Is Seidl's plan optimal for two electrons with a softened Coulomb repulsion?

On a continuous line, the unit cells from x = 0 to 9 have constant densities ρ = A 0.05, B 0.05, C 0.1, D 0.1, E 0.15, F 0.2, G 0.3, H 0.45, J 0.6. Pairs at distance d repel with w = 1/√(d² + 6.25). V is the least mean repulsion of any plan, a joint distribution of the 2 positions with density ρ.

Bounds on V are rounded outwards (lower ones down, upper ones up), and percentages come from the printed numbers. Numbers after “at least” are rounded down, and those after “within” up, as is the constant κ.

With ∫xρ = 12.9 and ∫x²ρ ≈ 92.57, the mean d² of a pair is at most 2(92.57 − 166.41/2) ≈ 18.7, which would need a fixed centre of mass. As w is falling and convex in d², V ≥ 0.200.

The running totals of ρ are 0.05, 0.1, 0.2, 0.3, 0.45, 0.65, 0.95, 1.4, 2. Seidl's plan puts particles where they reach t and t + 1, for t uniform in (0, 1), moving linearly through
t | positions | repulsion, at the unrounded positions
0 | 0, 7.11 | 0.133
0.05 | 1, 7.22 | 0.149
0.1 | 2, 7.33 | 0.170
0.2 | 3, 7.56 | 0.192
0.3 | 4, 7.78 | 0.221
0.4 | 4.67, 8 | 0.240
0.45 | 5, 8.08 | 0.252
0.65 | 6, 8.42 | 0.288
0.95 | 7, 8.92 | 0.317
1 | 7.11, 9 | 0.319
Integrating over t gives V ≤ 0.2494517. The plan would be optimal if w were convex in d, but w is concave below d ≈ 1.77. The tangent at d = 3.19 stays under w down to 0, and using it on that stretch makes w convex and gives V ≥ 0.2466853. The two differ because neighbours come within 1.89.

A plan on cell centres becomes a continuous one, with the same distances, when all particles slide together across their cells. This one gives V ≤ 0.2525:
probability | cells | d | repulsion, rounded
0.05 | AH | 7 | 0.1345
0.05 | BH | 6 | 0.1538
0.1 | CH | 5 | 0.1789
0.1 | DH | 4 | 0.2120
0.05 | EH | 3 | 0.2561
0.1 | EJ | 4 | 0.2120
0.2 | FJ | 3 | 0.2561
0.3 | GJ | 2 | 0.3123
0.05 | HH | 0 | 0.4000

For a lower bound, take any plan and round each coordinate up or down at random, independently and without bias, to a mesh of spacing h. That adds a variance of h²/6 on average, so if w″ ≤ κ the repulsion rises by at most κh²/6 for each pair. Here w″ peaks at d² = 9.375, and κ = 0.013 suffices. Whatever the plan, each cell's weight goes equally to its ends, giving node occupations m. So for any potential u on the nodes, the rounded plan costs at least the mesh bound, Σmu + min(repulsion − Σu), minimized over all their configurations. For h = 1, with an optimal u rounded:
x = 0, 1, 2, 3, 4, 5, 6, 7, 8, 9: m = 0.025, 0.05, 0.075, 0.1, 0.125, 0.175, 0.25, 0.375, 0.525, 0.3; u = 0, 0.0193, 0.0444, 0.0757, 0.1088, 0.1529, 0.2092, 0.2655, 0.2341, 0.1778
Rounded down, Σmu is 0.38032 and the minimum is −0.13102, with particles at 2 and 7.

Finer meshes, with upper bounds from sliding plans across cells of side h (the best of which stands for V in gap/V), give
h | nodes | mesh bound | κh²/6, rounded up | V ≥ | V ≤ | gap/V | time
1 | 10 | 0.2493 | 0.0022 | 0.2471 | 0.2525 | 2.2% | 0.01 s
1/2 | 19 | 0.24923 | 0.00055 | 0.24868 | 0.25034 | 0.67% | <0.01 s
1/4 | 37 | 0.24923 | 0.00014 | 0.24909 | 0.24974 | 0.26% | 0.01 s
1/8 | 73 | 0.249361 | 0.000034 | 0.249327 | 0.249498 | 0.069% | 0.02 s
1/16 | 145 | 0.2494084 | 0.0000085 | 0.2493999 | 0.2494291 | 0.012% | 0.04 s
1/32 | 289 | 0.2494095 | 0.0000022 | 0.2494073 | 0.2494182 | 0.0044% | 0.1 s

In the finest mesh plan, particles can coincide, and the centre of mass has variance 1.4, against 1.4 in Seidl's. A particle's mean distance to its nearest neighbour, by its cell, is (uncertified)
cell | A | B | C | D | E | F | G | H | J
Seidl's plan | 6.67 | 5.78 | 4.94 | 4.17 | 3.44 | 2.75 | 2.17 | 4.41 | 2.43
mesh plan | 6.71 | 5.82 | 4.99 | 4.21 | 3.48 | 2.78 | 2.20 | 4.23 | 2.50

The best of these bounds are 0.2494073 ≤ V ≤ 0.2494182, so Seidl's plan is too high by at least 0.013%. Changing the range in w = 1/√(d² + s), and taking the better of the mesh h = 1/16 and the bounds from Seidl's plan:
s | V ≥ | V ≤ | Seidl's plan | which is
1 | 0.3191 | 0.3192 | 0.3192 | optimal, as the tangent at d = 1.28 leaves w unchanged at all its distances
2.25 | 0.296448 | 0.296449 | 0.296449 | within 0.00034%, but not proved optimal
16 | 0.19185 | 0.19187 | 0.19348 | too high by at least 0.83%
56.25 | 0.119585 | 0.119589 | 0.121145 | too high by at least 1.3%